An expectation value from energy bounds for a Coulomb-plus-cubic potential in three dimensions

(a) A particle in three dimensions has H = −∇² + V with V = r³/2 − 4/r (ħ²/2m = 1). E₀ is its lowest energy. Enclose ⟨r⟩₀, the average in the eigenstate of energy E₀.
(b) E₀ is its lowest energy with angular momentum ℓ = 1. The rest is as in (a).
(c) E₀ is its lowest energy with angular momentum ℓ = 3. The rest is as in (a).

Bounds are rounded outwards (lower ones down, upper ones up). Gaps and percentages come from the rounded numbers as printed.

(a) The ground state has no node, so work among radial states. Here ∇²ψ = ψ″ + 2ψ′/r, with weight r².

If H + λO ≥ e, then E₀ + λ⟨O⟩₀ ≥ e. With an upper bound on E₀, each sign of λ bounds ⟨O⟩₀ from one side. Here O = r. Take ψ = (1 + 3r/2)φ with φ = e^(−3r), so that ψ′/φ = −9r/2 − 3/2. Averaging over the normalized φ², ⟨rⁿ⁺¹⟩/⟨rⁿ⟩ = (n + 3)/6, so ⟨1/r⟩ = 3, ⟨r⟩ = 1/2, ⟨r²⟩ = 1/3, ⟨r³⟩ = 5/18, ⟨r⁴⟩ = 5/18 and ⟨r⁵⟩ = 35/108. Then
  norm = ⟨9r²/4 + 3r + 1⟩ = 3/4 + 3/2 + 1 = 13/4
  kinetic = ⟨81r²/4 + 27r/2 + 9/4⟩ = 27/4 + 27/4 + 9/4 = 63/4
  potential = ⟨9r⁵/8 + 3r⁴/2 + r³/2 − 9r − 12 − 4/r⟩ = 35/96 + 5/12 + 5/36 − 9/2 − 12 − 12 = −7943/288
and E₀ ≤ (63/4 − 7943/288)/(13/4) = −3407/936 < −3.639. That decimal is used below.

For real W(r), integrating ‖ψ′ + Wψ‖² by parts gives H = A†A + U, with A = d/dr + W and U = V + div W − W², where div W = W′ + 2W/r (it is enough to treat ψ that vanish near r = 0). As A†A ≥ 0, H ≥ inf U, and a number lies under U if the difference can be written with no negative term.

With λ = 2, V becomes r³/2 + 2r − 4/r. For W = 7r/12 + 2,
  div W = 7/4 + 4/r and W² = 49r²/144 + 7r/3 + 4
  U = r³/2 − 49r²/144 − r/3 − 9/4
  U + 635/256 = r³/2 − 49r²/144 − r/3 + 59/256 = (r − 3/4)²(r/2 + 59/144) ≥ 0
so H + 2O ≥ −635/256 > −2.481. Hence ⟨O⟩₀ ≥ (−635/256 + 3.639)/2 = 37073/64000 > 0.579.

With λ = −2, V becomes r³/2 − 2r − 4/r. For W = 9/5 + 3/(50r),
  div W = 18/(5r) + 3/(50r²) and W² = 81/25 + 27/(125r) + 9/(2500r²)
  U = r³/2 − 2r − 81/25 − 77/(125r) + 141/(2500r²)
  r²(U + 107/20) = r⁵/2 − 2r³ + 211r²/100 − 77r/125 + 141/2500 = (r − 1)²[(r − 1/5)²(r/2 + 3/55) + (63/55)(r − 137/630)²] + (169/3150)(r − 2/65)² ≥ 0
so H − 2O ≥ −107/20 = −5.35. Hence ⟨O⟩₀ ≤ (−107/20 + 3.639)/(−2) = 1711/2000 < 0.856.

So 0.579 ≤ ⟨r⟩₀ ≤ 0.856, a gap of 79% of the observable's standard deviation (0.350). Numerically (uncertified) ⟨r⟩₀ ≈ 0.6613. On the same scale the lower bound misses it by 24%, and the upper by 56%.

(b) Writing ψ = rYf(r), with Y a spherical harmonic, makes f a radial function in 5 dimensions, with ∇²f = f″ + 4f′/r and weight r⁴.

The state f = e^(−a²r²/2) has ⟨rⁿ⁺²⟩/⟨rⁿ⟩ = (n + 5)/(2a²) and ⟨r⟩ = 8/(3√π·a), and kinetic energy 5a²/2. So ⟨H⟩ = 5a²/2 + 4/(√π·a³) − 16a/(3√π), which has a minimum near a = 1.22, and a = 5/4 gives E₀ ≤ 125/32 + 256/(125√π) − 20/(3√π) < 1.301. That decimal is used below.

For real W(r), integrating ‖f′ + Wf‖² by parts gives H = A†A + U, with A = d/dr + W and U = V + div W − W², where div W = W′ + 4W/r (it is enough to treat f that vanish near r = 0).

With λ = 3, V becomes r³/2 + 3r − 4/r. For W = 6r/5 + 17/20 + 1/(16r),
  div W = 6 + 17/(5r) + 3/(16r²) and W² = 36r²/25 + 51r/25 + 349/400 + 17/(160r) + 1/(256r²)
  U = r³/2 − 36r²/25 + 24r/25 + 2051/400 − 113/(160r) + 47/(256r²)
  r²(U − 23/5) = r⁵/2 − 36r⁴/25 + 24r³/25 + 211r²/400 − 113r/160 + 47/256 = (r − 1/2)²[(r − 13/10)²(r/2 + 3643/10212) + (833/255300)(r − 410/119)²] + (27/1700)(r − 29/24)² ≥ 0
so H + 3O ≥ 23/5 = 4.6. Hence ⟨O⟩₀ ≥ (23/5 − 1.301)/3 = 3299/3000 > 1.099.

With λ = −3/2, V becomes r³/2 − 3r/2 − 4/r. For W = 41r/40 + 3/(8r),
  div W = 41/8 + 9/(8r²) and W² = 1681r²/1600 + 123/160 + 9/(64r²)
  U = r³/2 − 1681r²/1600 − 3r/2 + 697/160 − 4/r + 63/(64r²)
  r²(U + 41/50) = r⁵/2 − 1681r⁴/1600 − 3r³/2 + 4141r²/800 − 4r + 63/64 = (r − 3/5)²[(r − 3/2)²(r/2 + 1664/3775) + (147033/241600)(r − 773/465)²] + 97r/12500 + 342/15625 ≥ 0
so H − (3/2)O ≥ −41/50 = −0.82. Hence ⟨O⟩₀ ≤ (−41/50 − 1.301)/(−3/2) = 707/500 = 1.414.

So 1.099 ≤ ⟨r⟩₀ ≤ 1.414, a gap of 74% of the observable's standard deviation (0.425). Numerically (uncertified) ⟨r⟩₀ ≈ 1.2219. On the same scale the lower bound misses it by 29%, and the upper by 45%.

(c) Writing ψ = r³Yf(r), with Y a spherical harmonic, makes f a radial function in 9 dimensions, with ∇²f = f″ + 8f′/r and weight r⁸.

The state f = e^(−a²r²/2) has ⟨rⁿ⁺²⟩/⟨rⁿ⟩ = (n + 9)/(2a²) and ⟨r⟩ = 128/(35√π·a), and kinetic energy 9a²/2. So ⟨H⟩ = 9a²/2 + 64/(7√π·a³) − 128a/(35√π), which has a minimum near a = 1.16, and a = 7/6 gives E₀ ≤ 49/8 + 13824/(2401√π) − 64/(15√π) < 6.967. That decimal is used below.

For real W(r), integrating ‖f′ + Wf‖² by parts gives H = A†A + U, with A = d/dr + W and U = V + div W − W², where div W = W′ + 8W/r (it is enough to treat f that vanish near r = 0).

With λ = 1, V becomes r³/2 + r − 4/r. For W = 8r/5 − 17/25 + 7/(10r),
  div W = 72/5 − 136/(25r) + 49/(10r²) and W² = 64r²/25 − 272r/125 + 1689/625 − 119/(125r) + 49/(100r²)
  U = r³/2 − 64r²/25 + 397r/125 + 7311/625 − 1061/(125r) + 441/(100r²)
  r²(U − 433/50) = r⁵/2 − 64r⁴/25 + 397r³/125 + 3797r²/1250 − 1061r/125 + 441/100 = (r − 21/10)²[(r − 6/5)²(r/2 + 49/100) + (1/4)(r − 101/100)² + 11/1600] + (1/16)(r − 3/2)² + 101r/100000 + 27/10000 ≥ 0
so H + O ≥ 433/50 = 8.66. Hence ⟨O⟩₀ ≥ (433/50 − 6.967) = 1693/1000 = 1.693.

With λ = −1, V becomes r³/2 − r − 4/r. For W = 8r/5 − 6/5 + 39/(40r),
  div W = 72/5 − 48/(5r) + 273/(40r²) and W² = 64r²/25 − 96r/25 + 114/25 − 117/(50r) + 1521/(1600r²)
  U = r³/2 − 64r²/25 + 71r/25 + 246/25 − 563/(50r) + 9399/(1600r²)
  r²(U − 511/100) = r⁵/2 − 64r⁴/25 + 71r³/25 + 473r²/100 − 563r/50 + 9399/1600 = (r − 17/8)²[(r − 5/4)²(r/2 + 2599/3200) + (9/3200)(r − 37/12)²] + (1/64)(r − 6/5)² + 797r/204800 + 251/409600 ≥ 0
so H − O ≥ 511/100 = 5.11. Hence ⟨O⟩₀ ≤ (511/100 − 6.967)/(−1) = 1857/1000 = 1.857.

So 1.693 ≤ ⟨r⟩₀ ≤ 1.857, a gap of 39% of the observable's standard deviation (0.421). Numerically (uncertified) ⟨r⟩₀ ≈ 1.7731. On the same scale the lower bound misses it by 19%, and the upper by 20%.